Slicing a valley into transverse oscillators

A particle in two dimensions has H = −∇² + V with V = 3x² + (4x² + 2)²y² (ħ²/2m = 1). E₀ is its lowest energy. Bound E₀ from below by solving for y at fixed x, and from above by a trial state.

Bounds are rounded outwards (lower ones down, upper ones up). Gaps and percentages come from the rounded numbers as printed.

At fixed x the y oscillator has energy at least 4x² + 2. So E₀ is at least the lowest level of a particle on the line, for which now V = 7x² + 2. Its ground state is even, so work on x > 0. For real W(x), integrating ‖ψ′ + Wψ‖² by parts gives H = A†A + U, with A = d/dx + W and U = V + W′ − W² (W(0) = 0 leaves no boundary term). As A†A ≥ 0, E₀ ≥ inf U, and a number lies under U if the difference can be written with no negative term.

With W = ax, U = (7 − a²)x² + a + 2, and inf U is largest near a = 2.65. For W = 66x/25,
  W′ = 66/25 and W² = 4356x²/625
  U = 19x²/625 + 116/25
  U − 116/25 = 19x²/625 ≥ 0
so E₀ ≥ 116/25 = 4.64.

Upper bound, in the plane. Under ψ², let x and y be independent Gaussians with variances α and β, and means 0. The Gaussian has ⟨H⟩ = 1/(4α) + 1/(4β) + 3α + β(48α² + 16α + 4), and α = 1/6 and β = 1/6 give E₀ ≤ 3/2 + 3/2 + 1/2 + 4/3 = 29/6 < 4.834.

So 4.640 ≤ E₀ ≤ 4.834, a gap of 4.1% of the zero-point energy. Numerically (uncertified) E₀ ≈ 4.7149. On the same scale the lower bound misses it by 1.6%, and the upper by 2.5%. The problem on the line has its level near 4.6458, so slicing causes 92% of the best lower bound's miss.